Casimir inequalities for the spin-½ Heisenberg zigzag ladder with unequal legs

Each cell n ∈ ℤ has spins aₙ and bₙ of length ½ (ħ = 1), and

H = Σₙ [2 (aₙ·bₙ + bₙ·aₙ₊₁) + aₙ·aₙ₊₁ − 2 bₙ·bₙ₊₁].

Bound the ground-state energy per cell, e, in exact rationals by adding angular momenta.

Bounds and percentage ranges are rounded outwards (lower ends down, upper ends up). The gap and percentages come from the printed bounds.

Averaged over n, let x = ⟨aₙ·bₙ + bₙ·aₙ₊₁⟩/2, y = ⟨aₙ·aₙ₊₁⟩ and z = ⟨bₙ·bₙ₊₁⟩, so that e = 4x + y − 2z. A block here is two groups of spins, with one coupling inside each and one between them. The pairs in a group of total length A add up to [A(A + 1) − Σs(s + 1)]/2, and groups of lengths A ≥ B have a scalar product in [−B(A + 1), AB]. A block's lowest level, averaged over its images under the lattice's symmetries, is a linear inequality on the means, and a linear program combines these.

Single bonds give x ≥ −3/4, y ≥ −3/4 and z ≤ 1/4, so e ≥ −3 − 3/4 − 1/2 = −17/4 = −4.25.

Blocks of three spins:
- b₁·(a₁ + a₂) ≥ −½×(1 + 1), so x ≥ −1/2 (the last optimum had −3/4).
- (a₁ + b₁ + a₂)² ≥ 3/4 (spin ½ or more) puts its three pairs' sum at or above (3/4 − 3×3/4)/2, so 2x + y ≥ −3/4 (was −9/4).
Then e = 2x + (2x + y) − 2z ≥ −1 − 3/4 − 1/2 = −9/4 = −2.25. An optimal point is x = −1/2, y = 1/4, z = 1/4. Such blocks of four, five or six gain nothing in x, y and z alone.

All two-group blocks of up to six among seven consecutive spins (ordered a₁, b₁, a₂, …), with 9 unknowns, stay at −9/4.

From above, take products of blocks in which two groups at full length are coupled to their least total spin. The projection theorem gives the moments, and a bond between blocks has their product. Periods of 1, 2, 3 and 4 cells were searched.
- Single spins, repeated every cell: point a₁ up and b₁ down. Then x = −1/4, y = 1/4 and z = 1/4, so e ≤ −5/4 = −1.25.
- Pairs, repeated every cell: couple a₁ with b₁ to a singlet, so that ⟨a₁·b₁⟩ = −3/4. Then x = (−3/4 + 0)/2 = −3/8, y = 0 and z = 0, so e ≤ −3/2 = −1.5.
- Up to four spins, repeated every two cells: couple a₁ + a₂ (spin 1) with b₁ + b₂ (spin 1) to a singlet, so that, for example, ⟨a₁·b₁⟩ = −1/2. Then x = (−3×1/2 + 0)/4 = −3/8, y = (1/4 + 0)/2 = 1/8 and z = (1/4 + 0)/2 = 1/8, so e ≤ −13/8 = −1.625.

Numerically, weighted clusters of 13 spins certify e ≥ −1.984 (2 s for the best cluster tried), and a matrix-product state of bond dimension 32 certifies e ≤ −1.962 (0.7 s). The gap between the rational bounds −9/4 and −13/8 is 0.625, about 32% of |e| ≈ 1.962. By the numerical bounds, the rational lower bound's own error is 42 to 47% of that gap.

The matrix-product state has x = −0.4414, y = 0.1961 and z = 0.1965 (uncertified). Its excess over −9/4 is the sum of each inequality's slack times its multiplier:

inequality | slack | multiplier | product
x ≥ −1/2 | 0.0586 | 2 | 0.1172
2x + y ≥ −3/4 | 0.0633 | 1 | 0.0633
z ≤ 1/4 | 0.0535 | 2 | 0.1070

These products, from the rounded means, add up to 0.2875.